He⁺ in a spherical cavity with a screening cloud: local-energy bounds

In atomic units, H = −½∇² − 2/r + 0.6 − 0.008r² acts in the 3D continuum region r < 5, with ψ = 0 at r = 5. The terms after the first two are the potential of a uniform cloud of charge −2 that fills the ball. Bound E, the second level with ℓ = 3, from both sides. Levels are counted within that sector.

Bounds, including intermediate ones, are rounded outwards (lower ones down, upper ones up). Gaps and shortfalls come from the printed numbers.

The terms 0.6 − 0.008r² are at least 0.4. Removing the wall at r = 5 lowers every level, to the Coulomb level n = 3 + 2 = 5, so E ≥ −2²/(2·5²) + 0.4 = 0.3200. A share 0.24 of the kinetic energy holds −2/r above its level n = 4, −0.125/0.24. The other 0.76 sees the empty cavity, whose second level exceeds 2.17, so E ≥ 0.76·2.17 − 0.125/0.24 + 0.4 ≥ 1.528. The tangent 2/r ≤ (75/32)/r² + 32/75 turns the empty cavity's Bessel order 7/2 into 11/4. That function's second positive zero exceeds 9.429, so E ≥ 9.429²/50 − 32/75 + 0.4 ≥ 1.751.

Put r = 5x and write the radial function as r³ f(x). On 0 < x < 1,
  Hf = [−x f″ − 8f′ − (20 − 30x + 10x³)f]/(50x).
The boundary condition is f(1) = 0. Any such f with one simple node and a bounded local energy e = Hf/f is the second eigenfunction of H − e, with eigenvalue 0, so E lies between the extremes of e. The node is put at x = 2/3. For e to stay finite, f needs f′(0) = −(5/2)f(0) (the cusp), f″(1) = −8f′(1) and f″(2/3) = −12f′(2/3).

Degree 5 allows:
  f = (1 − x)(2 − 3x)(12 − 26x² + 15x³) = 24 − 60x − 16x² + 160x³ − 153x⁴ + 45x⁵,
  f′ = −60 − 32x + 480x² − 612x³ + 225x⁴,
  f″ = −32 + 960x − 1836x² + 900x³,
  50x·Hf = 2208x − 6280x² + 2812x³ + 5760x⁴ − 5330x⁵ − 250x⁶ + 1530x⁷ − 450x⁸,
  e = (552 − 190x − 600x² + 225x³ + 130x⁴ − 75x⁵)/(300 − 650x² + 375x³).
Expand both polynomials in x^j(1 − x)^(5 − j):
j | numerator | denominator | ratio
0 | 552 | 300 | 1.840
1 | 2570 | 1500 | 1.713
2 | 4160 | 2350 | 1.770
3 | 2805 | 1425 | 1.968
4 | 780 | 300 | 2.600
5 | 42 | 25 | 1.680
The denominators are positive, so f has no other zero and e is a weighted mean of the ratios. Rows 5 and 4 prove 1.680 ≤ E ≤ 2.600. Subdivision sharpens that to 1.680 ≤ E ≤ 2.145, with e least at x = 1.

The next level in the sector is Δ ≈ 1.49 higher. Polynomials that share a numerical solution's node, near x = 0.6485, are fitted to flatten e about its energy. Checked exactly, they give:
degree | lower | upper | gap/Δ | seconds
7 | 1.897 | 1.963 | 0.044 | 0.01
9 | 1.9311 | 1.9333 | 0.0015 | 0.02
11 | 1.932040 | 1.932072 | 2.1e-5 | 0.03
13 | 1.932054860 | 1.932054909 | 3.3e-8 | 0.04

At E ≈ 1.93205 the eigenfunction's series begins 1 − 2.5x − 0.922x² + 6.17x³ − 1.63x⁴ − 5.88x⁵, and f/24 begins 1 − 2.5x − 0.667x² + 6.67x³ − 6.38x⁴ + 1.88x⁵. The printed f of degree 5 has ⟨r⟩ ≈ 2.933, against 2.949 for the eigenfunction (both uncertified). Its bounds are 0.31 Δ apart, while its mean energy is only 0.0016 Δ below E (from unrounded values). With the node held at 2/3, the fit of degree 13 gives only 1.79 ≤ E ≤ 2.16, a gap of 0.25 Δ. The comparison bounds fall short of the best upper bound by 1.1 Δ (free atom), 0.27 Δ (shared kinetic energy) and 0.12 Δ (inverse-square tangent).

Local-energy bounds on the lowest level at four values of ℓ:
ℓ | lower | upper
0 | −1.4061 | −1.4060
1 | 0.0794 | 0.0795
2 | 0.4970 | 0.4971
3 | 0.8628 | 0.8629
So E lies above the lowest levels of ℓ = 0, 1, 2 and 3.